Barta's bound for the Heisenberg model on a 14-site fragment of the body-centred cubic lattice

For 14 spins 1/2, H = Σ Sᵢ·Sⱼ over 23 bonds: 1–4, 1–5, 2–5, 2–7, 3–5, 3–6, 3–7, 4–8, 4–9, 4–10, 5–9, 5–10, 5–11, 6–10, 6–11, 7–11, 8–12, 8–13, 9–12, 10–12, 10–13, 10–14, 11–14. Bound the lowest energy E with total Sᶻ = 0, and the step from E to the lowest energy with Sᶻ = 1.

Bounds are rounded outwards (lower ones down, upper ones up) unless marked “about”. Errors and the step's range come from the printed bounds.

Rotating the sublattice {1,2,3,8,9,10,11} by π about z (Marshall) makes every exchange element −1/2, so E ≥ min Hψ/ψ for any ψ > 0 on the 3432 configurations with 7 spins down. By Lieb–Mattis the ground state has spin (7 − 7)/2 = 0, so E is its energy. If a counts antiparallel bonds, ψ = 1 has Hψ/ψ = 5.75 − a. As a is at most 23 and averages 23×2×7×7/(14×13) = 161/13, −17.25 ≤ E ≤ −6.634.

Take ψ = tᵃ with t = 1.23. Exchanging an antiparallel bond's spins adds −½t^(the change in a) to the diagonal energy. The worst configuration at each a:
a | configurations | down spins of the worst | Hψ/ψ
23 | 2 | {1,2,3,8,9,10,11} | −5.75 − ½(2t⁻³ + 6t⁻⁴ + 4t⁻⁵ + 4t⁻⁶ + 4t⁻⁷ + 2t⁻⁸ + t⁻¹⁰) ≥ −9.610
20 | 4 | {1,3,7…11} | −4.25 − ½(t³ + 2t⁻² + 3t⁻³ + 5t⁻⁴ + 3t⁻⁵ + 2t⁻⁶ + 2t⁻⁷ + 2t⁻⁸) ≥ −8.987
19 | 20 | {1,2,6,8,9,10,11} | −3.75 − ½(t⁴ + 2t⁻¹ + t⁻² + t⁻³ + 8t⁻⁴ + 4t⁻⁵ + 2t⁻⁶) ≥ −9.054
18 | 48 | {2,3,4,5,11,12,13} | −3.25 − ½(4 + 3t⁻¹ + 2t⁻² + 3t⁻³ + 4t⁻⁴ + 2t⁻⁵) ≥ −9.166
17 | 52 | {1,5,7…11} | −2.75 − ½(t³ + t² + t + 2 + t⁻¹ + 2t⁻² + 3t⁻³ + 3t⁻⁴ + 2t⁻⁵ + t⁻⁶) ≥ −9.081
16 | 92 | {2,3,4,5,8,10,11} | −2.25 − ½(t³ + t² + t + 2 + 3t⁻¹ + 5t⁻² + 3t⁻³) ≥ −9.230
15 | 280 | {1,5,6,7,10,12,13} | −1.75 − ½(2t⁴ + t² + t + 2 + 2t⁻¹ + 3t⁻² + 3t⁻³ + t⁻⁴) ≥ −9.240
14 | 436 | {1,6,7,9,11,12,13} | −1.25 − ½(2t² + 5t + 6 + t⁻¹) ≥ −9.245
13 | 616 | {1,2,3,5,8,9,11} | −0.75 − ½(t¹⁰ + 4 + 4t⁻¹ + 2t⁻² + 2t⁻³) ≥ −9.538
12 | 700 | {2,3,5,8,9,11,12} | −0.25 − ½(t⁶ + t⁵ + t⁴ + t³ + 2t + 2 + 2t⁻¹ + t⁻² + t⁻³) ≥ −9.107
11 | 596 | {2,3,5,6,10,12,13} | 0.25 − ½(t⁶ + t⁴ + t³ + 3t² + 3t + 2) ≥ −8.671
10 | 360 | {1,3,4,6,7,8,11} | 0.75 − ½(t⁵ + t⁴ + 3t³ + 4t² + t) ≥ −8.235
9 | 144 | {1…5,8,9} | 1.25 − ½(3t⁶ + 2t² + 2t + 2) ≥ −7.688
8 | 52 | {1,2,4,5,7,9,11} | 1.75 − ½(t⁶ + 2t⁴ + 3t³ + 2t²) ≥ −6.575
7 | 22 | {1,2,3,5,7,9,11} | 2.25 − ½(t¹⁰ + 4t² + 2t) ≥ −5.969
6 | 4 | {2,3,5,6,7,9,11} | 2.75 − ½(t⁶ + t⁵ + 2t⁴ + t³ + t²) ≥ −4.365
5 | 4 | {1,2,3,5,6,7,11} | 3.25 − ½(t⁶ + 2t⁵ + 2t⁴) ≥ −3.586
So E ≥ −9.610. Raising t worsens the row a = 13, and lowering it a = 23. Numerically, those values of a hold 8.9% and 18% of the true state's weight.

For comparison, H is the sum of the stars of 2, 3, 4 and 6 bonds around {1,2,3,8,9,10,11}, with the minima −(2 + 2)/4, −(3 + 2)/4, −(4 + 2)/4 and −(6 + 2)/4, so E ≥ −2×1 − 3×1.25 − 1.5 − 2 = −9.25.

The eigenvector certifies −8.37821 ≤ E ≤ −8.37820. Barta's and Rayleigh's bounds, each optimized, with parameters counted after symmetry and errors relative to that upper end:
  tᵃ (1 parameter): −9.585 (14%) and −8.026 (4.2%)
  a factor per bond (12 parameters, 0.1 s): −9.098 (8.6%) and −8.211 (2.0%)
  + pairs at distance 2 (30 parameters, 0.5 s): −8.767 (4.6%) and −8.312 (0.79%)
  + all pairs (42 parameters, 0.5 s): −8.714 (4.0%) and −8.340 (0.46%)
Rayleigh's best t is about 1.314, and at its unrounded value Barta's bound is about −13.0.

With 6 spins down, such functions give [−8.411, −7.954]. So by them alone the singlet–triplet gap lies between −8.411 + 8.34 = −0.071 and −7.954 + 8.714 = 0.76, which doesn't even show its sign. That sector's eigenvector certifies [−7.99660, −7.99659], and the two eigenvectors narrow the difference to [0.3816, 0.38162].